Beyond T2 with three-electron density matrices: singlet o-benzyne (C₆H₄) with C4–H2 and C5–H3 at 1.6 Å, (8e, 8o)

The model geometry, chosen for the singlet, is planar C2v, with these bond lengths in Å: C1–C2 1.27; C1–C6, C2–C3 1.36; C3–C4, C5–C6 1.41; C4–C5 1.39; C3–H1, C6–H4 1.08; C4–H2, C5–H3 1.08. Angles: C5–C4–C3 123°, H2–C4–C3 118°, H1–C3–C4 123°. From there C4–H2 and C5–H3 are set to 1.6 Å, the pieces moving rigidly. H is the Coulomb Hamiltonian of 8 electrons in the 8 natural orbitals of a ¹A₁ CASSCF/6-31G solution, with 16 inner orbitals (8 a₁, 1 a₂, 1 b₁, 6 b₂) kept full. This finite model is defined by its integrals in double precision, and its lower bounds say nothing about the continuum.

Orbitals (C2v labels; main atomic weights):
1 (a₁): σ(C4–C5); C4/C5 2p 64%, C4/C5 2s 33%
2 (b₁): π(C4–C5); C4/C5 2p 86%
3 (a₁): σ(C4–H2, C5–H3); C4/C5 2p 49%, H2/H3 1s 43%
4 (b₂): σ(C4–H2, C5–H3); H2/H3 1s 52%, C4/C5 2p 34%
5 (a₁): σ*(C4–H2, C5–H3); H2/H3 1s 56%, C4/C5 2p 33%
6 (b₂): σ*(C4–H2, C5–H3); H2/H3 1s 47%, C4/C5 2p 33%
7 (a₂): π*(C4–C5); C4/C5 2p 84%, C1/C2/C3/C6 2p 14%
8 (b₂): σ*(C4–C5); C4/C5 2p 62%, C4/C5 2s 35%

The determinant Φ with occupations |22220000⟩ lies at −229.1253 hartree. E is H's lowest singlet eigenvalue, in millihartree (mEh) from there, and −E will be called the correlation energy. How much of the gap that the two-electron conditions leave do the four three-electron conditions close, and which of them matter?

Energy bounds are rounded outwards (lower ones down, upper ones up). The gaps and percentages that follow come from the printed numbers, except the last sentence's shares, which are rounded to add up to 100%.

⟨H⟩ is linear in the one- and two-electron density matrices (the moments), so its minimum under conditions that every state obeys is a lower bound, here certified in interval arithmetic. The minimizing moments are called the optimum. With annihilators a, occupations n = a†a and their total N, ⟨B†B⟩ ≥ 0 for any linear combination B of monomials aa (D), a†a† (Q) or a†a (G). For aaa (T1) or a†aa (T2), the three-electron terms cancel in ⟨B†B + BB†⟩ ≥ 0. The moments are spin-invariant, and obey the sum rules ⟨X(N − 8)⟩ = ⟨XS_z⟩ = 0 for X = 1 or a†a.

Full CI (480 ¹A₁ functions) gives a state Ψ with the leading weights |22220000⟩ 0.888, |22111100⟩ 0.035, |20220020⟩ 0.014, |22202000⟩ 0.012, |22022000⟩ 0.010, |22200200⟩ 0.0094. Ψ proves E ≤ −125.6504 and is numerically exact, so a lower bound's gap to that is its own slack. With two-electron moments alone:
conditions | E ≥ | gap | gap over −E | seconds
DQG | −136.94 | 11.2896 | 9.0% | 0.2
DQG+T1 | −129.21 | 3.5596 | 2.8% | 0.4
DQG+T1+T2 | −126.147 | 0.4966 | 0.40% | 2.3

T1 and T2 each ask only that a sum of two squares be positive. With three-electron moments as further unknowns, each square can be held positive alone: ⟨B†B⟩ ≥ 0 for B of type aaa (D3) and a†a†a† (Q3), which add up to T1, and a†aa (E3) and a†a†a (F3), which add up to T2. The sum rules, now also with X = a†a†aa, tie the 56 electron triples to the 28 pairs. The unknowns grow from 334 to 4,418, and the new conditions are matrices of these sizes, by spatial symmetry.
operators | a₁ | a₂ | b₁ | b₂
D3, Q3, spin 1/2 | 47 | 37 | 37 | 47
D3, Q3, spin 3/2 | 13 | 15 | 15 | 13
E3, F3, spin 1/2 | 144 | 112 | 112 | 144
E3, F3, spin 3/2 | 60 | 52 | 52 | 60

Each line below adds some of them to DQG+T1+T2. An eigenvalue is the least value of a condition's mean square over B with coefficients of norm 1, and the last column has those below −10⁻⁵ of the conditions left out, at the optimum found. That optimum is uncertified. Its three-electron moments do not enter ⟨H⟩ and need not be unique, so one violated inequality can sometimes be mended at no cost, even where the whole condition cannot.
added | E ≥ | gap over −E | share of the DQG+T1+T2 gap closed | seconds | eigenvalues
D3 and Q3 | −126.147 | 0.40% | 0% | 60 | E3 −0.0027, F3 −0.0030
E3 | −125.8266 | 0.14% | 65% | 52 | D3 −0.00005, Q3 −0.00066, F3 −0.0011
F3 | −125.8414 | 0.15% | 62% | 55 | D3 −0.0011, Q3 −0.00001, E3 −0.0015
E3 and F3 | −125.7146 | 0.051% | 87% | 64 | D3 −0.00004, Q3 −0.00002
all four | −125.7120 | 0.049% | 88% | 68 | –

With D3 and Q3, the optimum violates F3, for example on orbitals 2 [π(C4–C5)], 4 [σ(C4–H2, C5–H3)] and 7 [π*(C4–C5)]. Take B₁ = a†₄↑a†₇↓a₂↓ and B₂ = a†₂↑a†₄↑a₇↑.
rounded mean of | Ψ | optimum
B₁†B₁ = n₂↓(1−n₄↑)(1−n₇↓) = n₂↓ − n₂↓n₄↑ − n₂↓n₇↓ + n₂↓n₄↑n₇↓ | 0.04111 | 0.04172
B₂†B₂ = (1−n₂↑)(1−n₄↑)n₇↑ | 0.00097 | 0.00038
B₁†B₂ = −(1−n₄↑)a†₂↑a†₂↓a₇↓a₇↑ | 0.00539 | 0.00524
In the last column the cross term's size exceeds the Cauchy–Schwarz limit √(0.04172×0.00038) = 0.00398. For B = B₁ − 6B₂, ⟨B†B⟩ = 0.04172 + 36×0.00038 − 12×0.00524 = −0.00748, against 0.01135 in Ψ. T2 lets this pass, because the optimum's ⟨BB†⟩ is about 32, which makes up for it. Imposing this 2×2 block alone gains next to nothing.

With E3, the optimum violates F3, for example on orbitals 1 [σ(C4–C5)] and 3, 4 [σ(C4–H2, C5–H3)]. Take B₁ = a†₁↑a†₃↑a₄↓ and B₂ = a†₁↑a†₄↑a₃↓.
rounded mean of | Ψ | optimum
B₁†B₁ = (1−n₁↑)(1−n₃↑)n₄↓ = n₄↓ − n₁↑n₄↓ − n₃↑n₄↓ + n₁↑n₃↑n₄↓ | 0.00036 | 0.00045
B₂†B₂ = (1−n₁↑)n₃↓(1−n₄↑) | 0.00024 | 0.00027
B₁†B₂ = −(1−n₁↑)a†₄↑a†₄↓a₃↓a₃↑ | −0.00018 | −0.00041
In the last column the cross term's size exceeds the Cauchy–Schwarz limit √(0.00045×0.00027) = 0.00035. For B = B₁ + B₂, ⟨B†B⟩ = 0.00045 + 0.00027 − 2×0.00041 = −0.00010, against 0.00024 in Ψ. T2 lets this pass, because the optimum's ⟨BB†⟩ is about 0.0058, which makes up for it. Imposing this 2×2 block alone gives E ≥ −125.8264, closing 0.1% of the gap of that rung.

With F3, the optimum violates E3, for example on orbitals 1 [σ(C4–C5)], 3 [σ(C4–H2, C5–H3)], 5, 6 [σ*(C4–H2, C5–H3)] and 8 [σ*(C4–C5)]. Take B₁ = a†₅↓a₃↑a₁↑, B₂ = a†₆↓a₈↑a₅↑ and B₃ = a†₅↓a₈↑a₆↑.
rounded mean of | Ψ | optimum
B₁†B₁ = n₁↑n₃↑(1−n₅↓) = n₁↑n₃↑ − n₁↑n₃↑n₅↓ | 0.92711 | 0.92681
B₂†B₂ = n₅↑(1−n₆↓)n₈↑ | 0.00024 | 0.00019
B₃†B₃ = (1−n₅↓)n₆↑n₈↑ | 0.00034 | 0.00017
B₁†B₂ = a†₁↑a†₃↑a₅↓a†₆↓a₈↑a₅↑ = a†₁↑a†₃↑a†₆↓a₈↑a₅↓a₅↑ | −0.00006 | −0.00012
B₁†B₃ = (1−n₅↓)a†₁↑a†₃↑a₈↑a₆↑ | 0.01185 | 0.01200
B₂†B₃ = −n₈↑a†₅↑a†₅↓a₆↓a₆↑ | −0.00017 | −0.00015
For B = B₁ − 29B₂ − 52B₃, the last column gives ⟨B†B⟩ = 0.92681 + 841×0.00019 + 2704×0.00017 + 58×0.00012 − 104×0.01200 − 3016×0.00015 = −0.14716, against 0.30667 in Ψ. T2 lets this pass, because the optimum's ⟨BB†⟩ is about 27, which makes up for it. Imposing this 3×3 block alone gives E ≥ −125.8412, closing 0.1% of the gap of that rung.

The optima can be compared with Ψ. In this selection, n with no arrow counts both spins, and S is an orbital's spin.
rounded mean of | Ψ | all four | DQG+T1+T2 | DQG
n₁ | 1.980 | 1.980 | 1.979 | 1.976
n₂ | 1.953 | 1.952 | 1.951 | 1.938
n₃ | 1.922 | 1.922 | 1.921 | 1.919
n₄ | 1.912 | 1.912 | 1.912 | 1.906
n₅ | 0.090 | 0.090 | 0.090 | 0.099
n₆ | 0.077 | 0.077 | 0.078 | 0.079
n₇ | 0.047 | 0.048 | 0.048 | 0.061
n₈ | 0.020 | 0.020 | 0.020 | 0.023
a†₇↑a†₇↓a₂↓a₂↑ | −0.121 | −0.121 | −0.122 | −0.131
a†₅↑a†₅↓a₄↓a₄↑ | −0.108 | −0.108 | −0.109 | −0.116
a†₅↑a†₅↓a₃↓a₃↑ | −0.102 | −0.102 | −0.102 | −0.100
S₃·S₄ | −0.027 | −0.027 | −0.027 | −0.027
S₂·S₇ | −0.006 | −0.006 | −0.006 | −0.006

So −125.7120 ≤ E ≤ −125.6504. The three-electron conditions divide the gap by about 0.4966/0.0616 = 8.1, for 30 times the run time. What is left is the sum of the certificate's squares in Ψ. In the one found, before rounding, E3 holds 49%, F3 holds 47% and the others 4%.